Barta's bound for the XXZ model on a ring of 8

For 8 spins 1/2, H = Σ (SᵢˣSⱼˣ + SᵢʸSⱼʸ + 0.5 SᵢᶻSⱼᶻ) over 8 bonds: 1–2, 1–8, 2–3, 3–4, 4–5, 5–6, 6–7, 7–8. Bound the lowest energy E with total Sᶻ = 0, and the step from E to the lowest energy with Sᶻ = 1.

Bounds are rounded outwards (lower ones down, upper ones up) unless marked “about”, and the stars' minima are rounded down. Errors and the step's range come from the printed bounds.

Rotating the sublattice {1,3,5,7} by π about z (Marshall) makes every exchange element −1/2, so E ≥ min Hψ/ψ for any ψ > 0 on the 70 configurations with 4 spins down. If a counts antiparallel bonds, ψ = 1 has Hψ/ψ = 1 − 0.75a. As a is at most 8 and averages 8×2×4×4/(8×7) = 32/7, −5 ≤ E ≤ −2.428.

Take ψ = tᵃ with t = 1.3. Exchanging an antiparallel bond's spins adds −½t^(the change in a) to the diagonal energy. The worst configuration at each a:
a | configurations | down spins of the worst | Hψ/ψ
8 | 2 | {1,3,5,7} | −1 − ½(8t⁻²) ≥ −3.367
6 | 24 | {1,2,4,6} | −0.5 − ½(t² + 2 + 3t⁻²) ≥ −3.233
4 | 36 | {1,2,5,6} | −½(4t²) ≥ −3.380
2 | 8 | {1,2,3,4} | 0.5 − ½(2t²) ≥ −1.190
So E ≥ −3.380. Raising t worsens the row a = 4, and lowering it a = 8. Numerically, those values of a hold 16% and 21% of the true state's weight.

For comparison, a star of d bonds with Sᶻ = m has its lowest level at −Δ/4 − ½√((d+1)²/4 + (Δ² − 1)m²) if |m| ≤ (d − 1)/2, where Δ = 0.5 is the zz coupling. Its polarized states, at Δd/4, lie higher. H is the sum of the stars of 2 bonds around {1,3,5,7}, with the minima −0.125 − ½√(1.5² − 0.75×0.5²), so E ≥ −4×0.844 = −3.376.

The eigenvector certifies −3.08700 ≤ E ≤ −3.08699. Barta's and Rayleigh's bounds, each optimized, with parameters counted after symmetry and errors relative to that upper end:
  tᵃ (1 parameter): −3.373 (9.3%) and −3.037 (1.6%)
  + pairs at distance 2 (2 parameters): −3.373 (9.3%) and −3.075 (0.39%)
  + all pairs (3 parameters): −3.101 (0.45%) and −3.08691 (0.0026%)
Rayleigh's best t is about 1.474, and at its unrounded value Barta's bound is about −4.3.

With 3 spins down, such functions give [−2.7521, −2.74696]. So by them alone the step lies between −2.7521 + 3.08691 = 0.33481 and −2.74696 + 3.101 = 0.35404. That sector's eigenvector certifies [−2.74698, −2.74697], and the two eigenvectors narrow the difference to [0.34001, 0.34003].